Dicke model of 50 + 5 qubits with a diamagnetic term and a direct dipole coupling

Qubits with Pauli matrices X, Y, Z form groups of N = 50 and 5, and Σₛ sums over group s. They couple to an untruncated mode through q = a + a† and yₛ = ΣₛXᵢ/√Nₛ. In units of a's quantum,
H = a†a + 0.75Σ₁Zᵢ + 2Σ₂Zᵢ + 0.25q² + 0.3qy₁ + 0.2qy₂ − 0.1y₂².
Enclose the ground energy E over all spin sectors, and ⟨q²⟩.

Bounds are rounded outwards (lower ones down, upper ones up), and product states' energies are rounded up. Gaps and percentage errors come from the printed numbers.

With |A|² = A†A, a†a = |a − a†|²/4 + q²/4 − 1/2, so the commuting coordinates x = (q, y₁, y₂) have the potential xᵀKx/4, with K = [2, 0.6, 0.4; 0.6, 0, 0; 0.4, 0, −0.4]. The qubits' splittings are Δ = 1.5, 4. If each group were an oscillator (Holstein–Primakoff), the squared frequencies would be the eigenvalues of diag(1, 1.5, 4)(K + diag(0, 1.5, 4)), so z³ − 18.65z² + 64.52z − 55.584 = 0 and z ≈ 1.35, 2.85, 14.5. The unrounded roots estimate E as (Σ√z − 6.5)/2 − 47.5 ≈ −47.424389. A product state with ⟨X⟩ = 0, 0, and each mode in its best Gaussian state, gives E ≤ −47.392893. Ritz's method on 2976 permutation-symmetric states about it gives E ≤ −47.423672, a gain of C ≈ 0.0308.

From below, subtract |A|²/4 for one operator A on each mode and each qubit, as if the ground state were a Gaussian in x.
For a: A = (a − a†) + 1.382q + 0.21y₁ + 0.077y₂. Its commutator leaves (1.382 − 1)/2 = 0.191.
For a qubit of group 1: A = −icY + 1.226(X − y₁/√50) + (0.257q + 1.207y₁ − 0.004y₂)/√50. Its own X has the weight 1.226 + (1.207 − 1.226)/50 = 1.22562, so c = 1.5/1.22562 ≈ 1.22387037 makes the commutator supply 0.75Z. In the sum over the group, Σ(X − y/√N)² = N − y² and its cross terms cancel, so the group costs 50(c² + 1.226²)/4 ≤ 37.511684.
For a qubit of group 2: A = −icY + 2.022(X − y₂/√5) + (0.154q − 0.006y₁ + 1.918y₂)/√5. Its own X has the weight 2.022 + (1.918 − 2.022)/5 = 2.0012, so c = 4/2.0012 ≈ 1.9988007, and the cost is 5(c² + 2.022²)/4 ≤ 10.104611.
Let W's rows be the linear forms in x that end each A. What is left of K is
K + diag(0, 1.226², 2.022²) − WᵀW = [0.000311, 0.000505, −0.000758; 0.000505, 0.002091, 0.000166; −0.000758, 0.000166, 0.003815].
That is positive semidefinite, with the nonzero pivots 3.1e-4, 0.0013, 4.3e-4, so E ≥ 0.191 − 37.511684 − 10.104611 = −47.425295.

With more digits, and with parts of W left out:
restriction | lower bound | gap/C | time
no x in the mode's A (adiabatic) | −48.103 | 22 | 10 ms
W diagonal | −47.875 | 15 | 10 ms
no q in the qubits' A | −47.464 | 1.3 | 10 ms
no y in the mode's A | −47.447 | 0.76 | 10 ms
no restriction | −47.423684 | 3.9e-4 | 10 ms
The oscillator estimate is too low by 2.3% of C.

Re-optimized squares give H + 0.01q² ≥ −47.416214 and H − 0.01q² ≥ −47.43124. Subtracting E ≤ −47.423672 and dividing shows 0.7458 ≤ ⟨q²⟩ ≤ 0.7568 in the ground state, where a's vacuum has 1.

With one thing changed, and C taken afresh in each row:
change | product state's energy (⟨X⟩ = 0) | oscillator estimate | E | gap/C
mode–qubit couplings × 0.25 | −47.3928932 | −47.3972539 | [−47.3966777, −47.3966751] | 6.9e-4
× 0.5 | −47.3928932 | −47.4024936 | [−47.4018936, −47.4018918] | 2.0e-4
× 0.75 | −47.3928932 | −47.4114273 | [−47.4107868, −47.4107826] | 2.3e-4
× 1.5 | −47.392893 | −47.464918 | [−47.463940, −47.463882] | 8.2e-4
× 2 | −47.39289 | −47.53431 | [−47.53252, −47.53219] | 0.0024
each N × 4 | −189.8928932 | −189.9243895 | [−189.9242103, −189.9242068] | 1.1e-4
each N × 20 | −949.892893 | −949.924389 | [−949.924381, −949.924352] | 9.2e-4